A moment hierarchy for spins 1/2 on a triangulated polyhedron with 22 vertices

All 22 sites have spin s = 1/2. H = Σ J Sᵢ·Sⱼ over 60 bonds:
J = 1 on the path 1–2–…–22, 1–3, 1–4, 1–10, 1–11, 2–6, 2–7, 2–11, 3–5, 3–6, 4–9, 4–10, 5–8, 5–9, 6–8, 7–11, 7–12, 7–13, 8–13, 8–18, 9–17, 9–18, 10–16, 10–17, 11–16, 12–14, 12–15, 12–16, 13–18, 13–19, 14–19, 14–22, 15–21, 15–22, 16–21, 17–20, 17–21, 18–20, 19–22, 20–22
It has 4,194,304 states and 20 site symmetries. Enclose its ground-state energy E₀.

Bounds are rounded outwards (lower ones down, upper ones up). Gaps and percentages come from the printed bounds.

Luttinger–Tisza. As a matrix, J + diag(μ) ⪰ 0 for μ = 2.26 on {1,2,4,5,6,14,15,19,20,21}, 1.76 on {3,22} and 2.84 on {7…13,16,17,18}. Then H + ½Σ μSᵢ² is a sum of squares, and E₀ ≥ −½Σ μ s(s+1) = −½(10×2.26×0.75 + 2×1.76×0.75 + 10×2.84×0.75) ≥ −20.445. With s² instead, unentangled states have ⟨H⟩ ≥ −6.815.

Or split H into solvable pieces and their symmetry images, and add up the minima. S(A) sums the spins on the sites A:
  0.25 S(1,2,3)² ≥ 0.25×(1/2)×(3/2) = 0.1875 [10 images]
  0.25 S(1,2,11)² ≥ 0.25×(1/2)×(3/2) = 0.1875 [10 images]
  0.25 S(1,10,11)² ≥ 0.25×(1/2)×(3/2) = 0.1875 [10 images]
  0.25 S(7,8,13)² ≥ 0.25×(1/2)×(3/2) = 0.1875 [10 images]
Pairs in several pieces get their full J: 2×0.5 = 1 on 1–2, 1–3, 1–10, 7–8, 7–12 (and pairs equivalent by symmetry). Subtract the squares' s(s+1) terms, 30×0.75 = 22.5. So E₀ ≥ 10×0.1875 + 10×0.1875 + 10×0.1875 + 10×0.1875 − 22.5 = −15. Luttinger–Tisza's optimum would make 0.25 S(1,10,11)² ≈ 0.03, below its minimum.

Singlets on 1–11, 2–6, 3–5, 4–9, 7–12, 8–18, 10–16, 13–19, 14–22, 15–21, 17–20 give E₀ ≤ −11×0.75 = −8.25.

Matrix-product states of spin 0 keeping 10, 30, 100 and 300 multiplets (7 s) certify E₀ ≤ −11.288, −11.482, −11.513 and −11.513. From below, minimize ⟨H⟩ over moments that obey ⟨O†O⟩ ≥ 0 for O in a growing span of operators, and two commutator conditions that any ground state meets. Quadratics are Sᵢ·Sⱼ, Sᵢ×Sⱼ and the symmetric traceless tensors SᵢᵃSⱼᵇ. Gaps are relative to the best trial energy, −11.513:
  the identity and the 22 spins, which is Luttinger–Tisza with the best μ (21 moments, <0.1 s): E₀ ≥ −20.409, gap 77%
  + quadratics on the 60 bonds (281 moments, 0.3 s): E₀ ≥ −12.625, gap 9.7%
  + quadratics on 150 pairs within distance 2 (1010 moments, 3 s): E₀ ≥ −12.484, gap 8.4%
  + quadratics on all 231 pairs (1230 moments, 7 s): E₀ ≥ −12.416, gap 7.8%
  + ⟨[H, Sᵢ·Sⱼ×Sₖ]⟩ = 0 (1230 moments, 5 s): E₀ ≥ −12.397, gap 7.7%
  + ⟨[O†, [H, O]]⟩ ≥ 0 (1230 moments, 23 s): E₀ ≥ −12.243, gap 6.3%
So −0.5565 ≤ E₀/22 ≤ −0.5233. Entanglement gains at least −6.815 + 11.513 = 4.698, and the enclosure's width, 0.73, is 16% of that.

The quadratics gain 7.993 in reaching −12.416. That bound falls to −12.473 (under 1% of the gain lost) without Sᵢ·Sⱼ, falls to −12.473 (under 1% of the gain lost) without Sᵢ×Sⱼ and falls to −12.451 (under 1% of the gain lost) without the tensors.

Uncertified mean ⟨Sᵢ·Sⱼ⟩ in the last relaxation (trial state in brackets), for 106 of the 231 pairs:
  distance 1: −0.237 (−0.221) on 10 pairs like 1–2, −0.202 (−0.197) on 10 pairs like 1–3, −0.194 (−0.182) on 20 pairs like 1–10, −0.216 (−0.204) on 10 pairs like 7–8, −0.180 (−0.165) on 10 pairs like 7–12
  distance 2: 0.090 (0.077) on 10 pairs like 1–5, 0.117 (0.094) on 20 pairs like 1–7
  distance 3: −0.147 (−0.123) on 10 pairs like 1–8
  distance 4: −0.032 (−0.032) on 5 pairs like 1–19
  distance 5: −0.086 (−0.052) on 3–22
The pieces' gap of 30% arises as the trial state's unrounded correlations give 0.25 S(1,2,3)² ≈ 0.26 against 0.1875, 0.25 S(1,2,11)² ≈ 0.27 against 0.1875, 0.25 S(1,10,11)² ≈ 0.28 against 0.1875 and 0.25 S(7,8,13)² ≈ 0.30 against 0.1875.

With ⟨H⟩ at most the trial energy, quadratics and commutators certify that in any ground state ⟨Sᵢ·Sⱼ⟩, averaged over the 10 pairs like 7–12, is in [−0.353, −0.021], out of [−0.75, 0.25]. Likewise S(S+1) ≤ 3.9, so the total spin is at most 1.